Casimir inequalities for a spin-½ Heisenberg strip with two sites, one triangle and five squares per cell

Each cell n ∈ ℤ has spins aₙ and bₙ of length ½ (ħ = 1), and

H = Σₙ [aₙ·aₙ₊₁ − aₙ·bₙ₊₁ − bₙ·aₙ₊₂ − aₙ·aₙ₊₂ + bₙ·bₙ₊₁].

Bound the ground-state energy per cell, e, in exact rationals by adding angular momenta.

Bounds and percentage ranges are rounded outwards (lower ends down, upper ends up), but a fraction's decimal after ≈ is rounded to the nearest. The gap and percentages come from the printed bounds.

Averaged over n, let x = ⟨aₙ·aₙ₊₁⟩, y = ⟨aₙ·bₙ₊₁ + bₙ·aₙ₊₂⟩/2, z = ⟨aₙ·aₙ₊₂⟩ and u = ⟨bₙ·bₙ₊₁⟩, so that e = x − 2y − z + u. A block here is two groups of spins, with one coupling inside each and one between them. The pairs in a group of total length A add up to [A(A + 1) − Σs(s + 1)]/2, and groups of lengths A ≥ B have a scalar product in [−B(A + 1), AB]. A block's lowest level, averaged over its images under the lattice's symmetries, is a linear inequality on the means, and a linear program combines these.

Single bonds give x ≥ −3/4, y ≤ 1/4, z ≤ 1/4 and u ≥ −3/4, so e ≥ −3/4 − 1/2 − 1/4 − 3/4 = −9/4 = −2.25.

Blocks of three spins:
- a₂·(a₁ + a₃) ≥ −½×(1 + 1), so x ≥ −1/2 (the last optimum had −3/4).
- b₂·(b₁ + b₃) ≥ −½×(1 + 1), so u ≥ −1/2 (was −3/4).
Then e = x − 2y − z + u ≥ −1/2 − 1/2 − 1/4 − 1/2 = −7/4 = −1.75. An optimal point is x = −1/2, y = 1/4, z = 1/4, u = −1/2. Such blocks of four, five or six gain nothing in x, y, z and u alone.

Bring in the uncoupled p = ⟨aₙ·bₙ + bₙ·aₙ₊₁⟩/2, which must cancel in the end:
- With a₁ + a₂ + a₃ and b₁ + b₂ of lengths (½, 0), (½, 1), (3/2, 0) or (3/2, 1), −6 (b₁ + b₂)·(a₁ + a₂ + a₃) + 4 (a₁·a₂ + a₁·a₃ + a₂·a₃) + 3 b₁·b₂ is at least 0 − 3 − 9/4 = −21/4, −3 − 3 + 3/4 = −21/4, 0 + 3 − 9/4 = 3/4 or −9 + 3 + 3/4 = −21/4, so 8x − 12y + 4z + 3u − 24p ≥ −21/4.
- (a₁ + a₂ + a₃)² ≥ 3/4 (spin ½ or more) puts its three pairs' sum at or above (3/4 − 3×3/4)/2, so 2x + z ≥ −3/4.
- With a₁ + b₁ of length 0 or 1, −2 a₃·(a₁ + b₁) + a₁·b₁ is at least 0 − 3/4 = −3/4 or −1 + 1/4 = −3/4, so −2y − 2z + p ≥ −3/4.
- With b₁ + b₂ of length 0 or 1, −2 a₁·(b₁ + b₂) + b₁·b₂ is at least 0 − 3/4 = −3/4 or −1 + 1/4 = −3/4, so −2y + u − 2p ≥ −3/4.
Then e = (1/48)(8x − 12y + 4z + 3u − 24p) + (5/12)(2x + z) + (3/4)(−2y − 2z + p) + (1/8)(−2y + u − 2p) + (13/16)u ≥ −7/64 − 5/16 − 9/16 − 3/32 − 13/32 = −95/64 ≈ −1.4844. An optimal point is x = −29/64, y = 3/16, z = 5/32, u = −1/2, p = −1/16.

All two-group blocks of up to six among nine consecutive spins (ordered a₁, b₁, a₂, …), with 12 unknowns, give e ≥ −1.4510 from 12 inequalities, a separate certificate that is not printed. The uncoupled p was picked with hindsight, by trying subsets of the means in this program's certificate.

From above, take products of blocks in which two groups at full length are coupled to their least total spin. The projection theorem gives the moments, and a bond between blocks has their product. Periods of 1, 2, 3 and 4 cells were searched.
- Single spins, repeated every two cells: point a₁, b₁ up and a₂, b₂ down. Then x = −1/4, y = (−2×1/4 + 2×1/4)/4 = 0, z = 1/4 and u = −1/4, so e ≤ −3/4 = −0.75.
- Pairs, repeated every two cells: couple b₁ with b₂ to a singlet, so that ⟨b₁·b₂⟩ = −3/4; point a₁ up and a₂ down. Then x = −1/4, y = 0, z = 1/4 and u = (−3/4 + 0)/2 = −3/8, so e ≤ −7/8 = −0.875.
- Up to four spins: nothing lower was found.

Numerically, locally translation-invariant density matrices on 10 spins certify e ≥ −1.230 (0.5 s for the best cluster tried), and a matrix-product state of bond dimension 32 certifies e ≤ −1.186 (1 s). The gap between the rational bounds −1.4510 (from all two-group blocks) and −7/8 is 0.576, about 49% of |e| ≈ 1.186. By the numerical bounds, the rational lower bound's own error is 38 to 47% of that gap.

The matrix-product state has x = −0.3987, y = 0.0988, z = 0.1848, u = −0.4050 and p = −0.0521 (uncertified). Its excess over −95/64 is the sum of each inequality's slack times its multiplier:

inequality | slack | multiplier | product
8x − 12y + 4z + 3u − 24p ≥ −21/4 | 1.6494 | 1/48 | 0.0344
2x + z ≥ −3/4 | 0.1374 | 5/12 | 0.0573
−2y − 2z + p ≥ −3/4 | 0.1307 | 3/4 | 0.0980
−2y + u − 2p ≥ −3/4 | 0.2516 | 1/8 | 0.0315
u ≥ −1/2 | 0.0950 | 13/16 | 0.0772

These products, from the rounded means, add up to 0.2984.